Both sides of a second-order energy for a well between two plateaus

(a) A particle on the line has H = −d²/dx² + V with V = (15/4) tanh²x (ħ²/2m = 1). E₀ is its lowest energy. Put t = tanh x ∈ (−1, 1), so that t′ = 1 − t² and V = 15t²/4, which tends to 15/4 on the left and 15/4 on the right. Adding εO to V, with O = t³ and small ε > 0, changes E₀ by ε⟨O⟩ − ε²χ to second order. Enclose χ.
(b) A particle on the line has H = −d²/dx² + V with V = 20 tanh²x (ħ²/2m = 1). Put t = tanh x ∈ (−1, 1), so that t′ = 1 − t² and V = 20t², which tends to 20 on the left and 20 on the right. The rest is as in (a).

Bounds are rounded outwards (lower ones down, upper ones up). Percentages come from the rounded numbers as printed.

(a) This is the Rosen–Morse problem, with the state φ = (sech x)^(3/2) and a gap Δ = 2 above it. Averaging over the normalized φ², (n + 3)⟨tⁿ⁺¹⟩ = n⟨tⁿ⁻¹⟩, so ⟨t³⟩ = 0 and ⟨t⁶⟩ = 5/64. Then Q = O − ⟨O⟩ = t³ has the variance ⟨t⁶⟩ = 5/64, and χ = (Qφ, (H − E₀)⁻¹Qφ) ≤ ⟨Q²⟩/Δ = 5/128 < 0.0391.

For any g let J = 2⟨gQ⟩ − ⟨g′²⟩, with g′ = dg/dx, and Rφ = Qφ − (H − E₀)gφ. Then ⟨R⟩ = 0 and χ − J = (Rφ, (H − E₀)⁻¹Rφ), so J ≤ χ ≤ J + ⟨R²⟩/Δ.

Take g = t/5, so that R = 2t³ − t. With ⟨t²⟩ = 1/4 and ⟨t⁴⟩ = 1/8 as well,
  ⟨gQ⟩ = ⟨t⁴/5⟩ = 1/40
  ⟨g′²⟩ = ⟨t⁴/25 − 2t²/25 + 1/25⟩ = 1/200 − 1/50 + 1/25 = 1/40
  ⟨R²⟩ = ⟨4t⁶ − 4t⁴ + t²⟩ = 5/16 − 1/2 + 1/4 = 1/16
so χ ≥ 1/20 − 1/40 = 1/40 = 0.025 and χ ≤ 1/40 + 1/32 = 9/160 < 0.0563.

Take g = t³/6 + t/6, so that R = 7t⁵/2 − 8t³/3 + t/6. With ⟨t⁸⟩ = 7/128 and ⟨t¹⁰⟩ = 21/512 as well,
  ⟨gQ⟩ = ⟨t⁶/6 + t⁴/6⟩ = 5/384 + 1/48 = 13/384
  ⟨g′²⟩ = ⟨t⁸/4 − t⁶/3 − t⁴/18 + t²/9 + 1/36⟩ = 7/512 − 5/192 − 1/144 + 1/36 + 1/36 = 167/4608
  ⟨R²⟩ = ⟨49t¹⁰/4 − 56t⁸/3 + 149t⁶/18 − 8t⁴/9 + t²/36⟩ = 1029/2048 − 49/48 + 745/1152 − 1/9 + 1/144 = 445/18432
so χ ≥ 13/192 − 167/4608 = 145/4608 > 0.0314 and χ ≤ 145/4608 + 445/36864 = 535/12288 < 0.0436.

So 0.0314 ≤ χ ≤ 0.0391, a gap of 21% of χ itself. Numerically (uncertified) χ ≈ 0.03611. On the same scale the lower bounds 0.0250 and 0.0314 miss it by 31% and 13%, and the upper bounds 0.0391, 0.0563 and 0.0436 by 8.3%, 56% and 21%.

(b) This is the Rosen–Morse problem, with the state φ = sech⁴x and a gap Δ = 7 above it. Averaging over the normalized φ², (n + 8)⟨tⁿ⁺¹⟩ = n⟨tⁿ⁻¹⟩, so ⟨t³⟩ = 0 and ⟨t⁶⟩ = 5/429. Then Q = O − ⟨O⟩ = t³ has the variance ⟨t⁶⟩ = 5/429, and χ = (Qφ, (H − E₀)⁻¹Qφ) ≤ ⟨Q²⟩/Δ = 5/3003 < 0.001666.

Take g = t/20, so that R = 3t³/2 − t/2. With ⟨t²⟩ = 1/9 and ⟨t⁴⟩ = 1/33 as well,
  ⟨gQ⟩ = ⟨t⁴/20⟩ = 1/660
  ⟨g′²⟩ = ⟨t⁴/400 − t²/200 + 1/400⟩ = 1/13200 − 1/1800 + 1/400 = 1/495
  ⟨R²⟩ = ⟨9t⁶/4 − 3t⁴/2 + t²/4⟩ = 15/572 − 1/22 + 1/36 = 1/117
so χ ≥ 1/330 − 1/495 = 1/990 > 0.001010 and χ ≤ 1/990 + 1/819 = 67/30030 < 0.002232.

Take g = t³/12 + t/60, so that R = 3t⁵ − 7t³/3 + t/3. With ⟨t⁸⟩ = 7/1287 and ⟨t¹⁰⟩ = 7/2431 as well,
  ⟨gQ⟩ = ⟨t⁶/12 + t⁴/60⟩ = 5/5148 + 1/1980 = 19/12870
  ⟨g′²⟩ = ⟨t⁸/16 − 7t⁶/60 + 83t⁴/1800 + 7t²/900 + 1/3600⟩ = 7/20592 − 7/5148 + 83/59400 + 7/8100 + 1/3600 = 8/5265
  ⟨R²⟩ = ⟨9t¹⁰ − 14t⁸ + 67t⁶/9 − 14t⁴/9 + t²/9⟩ = 63/2431 − 98/1287 + 335/3861 − 14/297 + 1/81 = 343/196911
so χ ≥ 19/6435 − 8/5265 = 83/57915 > 0.001433 and χ ≤ 83/57915 + 49/196911 = 184/109395 < 0.001682.

So 0.001433 ≤ χ ≤ 0.001666, a gap of 16% of χ itself. Numerically (uncertified) χ ≈ 0.0014836. On the same scale the lower bounds 0.001010 and 0.001433 miss it by 32% and 3.4%, and the upper bounds 0.001666, 0.002232 and 0.001682 by 12%, 50% and 13%.